Order of two Bloch levels at Γ in a face-centred cubic lattice with space group Fd3̄c

A particle in the infinite continuum has H = −∇² + V, with

V = 4 C₁
C₁ = cos(5x + 3y + z) + cos(5x + 3y − z) − cos(5x − 3y + z) + cos(5x − 3y − z) − cos(5x + y + 3z) + cos(5x + y − 3z) − cos(5x − y + 3z) − cos(5x − y − 3z) + cyclic

Lengths are in units of a/2π and energies of (2πħ/a)²/2m, for a cube of side a. Reciprocal vectors G = (h, j, l) have integer entries that are all even or all odd, and |G|² = h² + j² + l².

At Bloch vector k = (0, 0, 0), sector A is odd under (x, y, z) → (−x, y + π/2, z + π/2), (−z + π/2, y, −x + 3π/2) and (−y + 3π/2, −x + π/2, z). Sector B is even under (−x, y + π/2, z + π/2), and odd under (x, z, y + π) and (−z + π/2, y, −x + 3π/2). Bound their lowest levels, E_A and E_B, and Δ = E_B − E_A. “+ cyclic” adds the two images, under x → y → z → x, of all the terms before it in its sum.

Bounds are rounded outwards (lower ones down, upper ones up), and each term in a sum's upper bound is rounded up. Percentages, and bounds on Δ for this V, come from the printed numbers.

Term by term V ≥ −(4×24) = −96, and subdividing the cell proves V ≥ v = −41.6.

Sector A has symmetrized waves of kinetic energy 3, 11, 19, …, of which four are needed.

function | kinetic energy t | mean square
f₁ = sin(x + y) cos z + cos(x − y) sin z | 3 | 1/2
f₂ = cos 4x sin 2y − cos 4x sin 2z + cyclic | 20 | 3/2
f₃ = sin 6x cos 4y − sin 6x cos 4z + cyclic | 52 | 3/2
f₄ = cos 6x sin 4y cos 2z − cos 6x cos 2y sin 4z + cyclic | 56 | 3/4

C₁f₁ = −f₂ + f₃ + f₄
Vf₁ = −4 f₂ + 4 f₃ + 4 f₄

So f₁ has energy θ = 3, and squared couplings (after normalization) w₂ = 4²×3 = 48, w₃ = 4²×3 = 48 and w₄ = 4²×(3/2) = 24. W = V − v is nonnegative with mean 41.6 in f₁, so Cauchy–Schwarz gives W ≥ |Wf₁⟩⟨Wf₁|/⟨f₁, Wf₁⟩ (Aronszajn). This rank-one term lifts the lowest level of −∇² + v from −38.6 to at least E, for any E between that and the next level, −30.6, at which Σ w/(t + v − E) ≤ 41.6²/(E + 38.6) − 41.6. At E = −30.61 the left side is 48/9.01 + 48/41.01 + 24/45.01 ≤ 5.328 + 1.171 + 0.534 = 7.033 and the right is at least 174.99, so E_A ≥ −30.61. V averages 0 in f₂, so f₁ + u f₂ has energy (3 − 24 u + 60 u²)/(1 + 3 u²), and u = 0.21 gives E_A ≤ 0.54.

Sector B starts at t = 3, 11, 19, …, of which three are needed.

function | t | mean square
g₁ = sin(x + y) sin z + cos(x − y) cos z | 3 | 1/2
g₂ = sin 6x sin 2y − sin 6x sin 2z + cyclic | 40 | 3/2
g₃ = sin 6x cos 4y sin 2z − sin 6x sin 2y cos 4z + cyclic | 56 | 3/4

C₁g₁ = −g₂ + g₃
Vg₁ = −4 g₂ + 4 g₃

Here θ = 3, and w₂ = 4²×3 = 48 and w₃ = 4²×(3/2) = 24. Now W has mean 41.6, and E = −30.61 lies between −38.6 and −30.6. The sum is 48/29.01 + 24/45.01 ≤ 1.655 + 0.534 = 2.189, against 41.6²/7.99 − 41.6 ≥ 174.99, so E_B ≥ −30.61. V averages 0 in g₂, so g₁ + u g₂ has energy (3 − 24 u + 120 u²)/(1 + 3 u²), and u = 0.1 gives E_B ≤ 1.75.

So far −31.15 ≤ Δ ≤ 32.36, which leaves the order open. Now let P project on a sector's n functions of least kinetic energy, listed above or not. Ritz's upper bound ignores the rest. Schur's lower bound keeps the couplings to them, but lowers V to −41.6 among them. Aronszajn's lowers W = V + 41.6 ≥ 0 to WP(PWP)⁻¹PW, and also bounds the second level, which Temple's inequality needs.

sector | n | Ritz (upper) | Schur | Aronszajn | Temple | (upper − best lower)/splitting | time
A | 1 | 3.00 | −30.61 | −30.61 | no bound | 648% | 4 ms
A | 3 | 3.00 | −25.86 | −22.72 | no bound | 496% | 4 ms
A | 7 | −1.25 | −8.99 | −7.44 | −72.74 | 119% | 4 ms
A | 16 | −3.74 | −5.08 | −4.87 | −10.27 | 22% | 6 ms
A | 38 | −4.434 | −4.499 | −4.495 | −5.180 | 1.2% | 9 ms
A | 87 | −4.48298 | −4.48378 | −4.48375 | −4.50006 | 0.015% | 20 ms
A | 196 | −4.48366031 | −4.48366126 | −4.48366133 | −4.48369791 | 1.8×10⁻⁵% | 75 ms
B | 1 | 3.00 | −30.61 | −30.61 | no bound | 648% | 4 ms
B | 3 | 3.00 | −14.61 | −14.61 | no bound | 339% | 4 ms
B | 7 | 1.52 | −2.43 | −1.33 | −65.23 | 55% | 5 ms
B | 16 | 0.83 | 0.62 | 0.64 | −0.41 | 3.7% | 5 ms
B | 36 | 0.724 | 0.698 | 0.699 | 0.429 | 0.48% | 8 ms
B | 80 | 0.70518 | 0.70492 | 0.70493 | 0.69922 | 0.0048% | 17 ms
B | 177 | 0.70496211 | 0.70496182 | 0.70496178 | 0.70494963 | 5.6×10⁻⁶% | 59 ms

Hence 5.18862213 ≤ Δ ≤ 5.18862337, and A is lower.

First-order perturbation theory gives Δ = 0, missing the splitting. Second order gives 3 − 48/17 − 48/49 − 24/53 ≈ −1.256 for A, which is provably too high, by about 62% of |Δ|. For B it gives 3 − 48/37 − 24/53 ≈ 1.250, which is provably too high, by about 11% of |Δ|.

With λV in place of V, the two unrounded second-order sums predict Δ ≈ 2.5058 λ².

λ | predicted | certified Δ
−1 | 2.51 | [5.18, 5.19]
0.25 | 0.157 | [0.170, 0.171]
0.5 | 0.626 | [0.855, 0.856]
1 | 2.51 | [5.18, 5.19]
2 | 10.0 | [15.7, 15.8]
4 | 40.1 | [25.9, 26.0]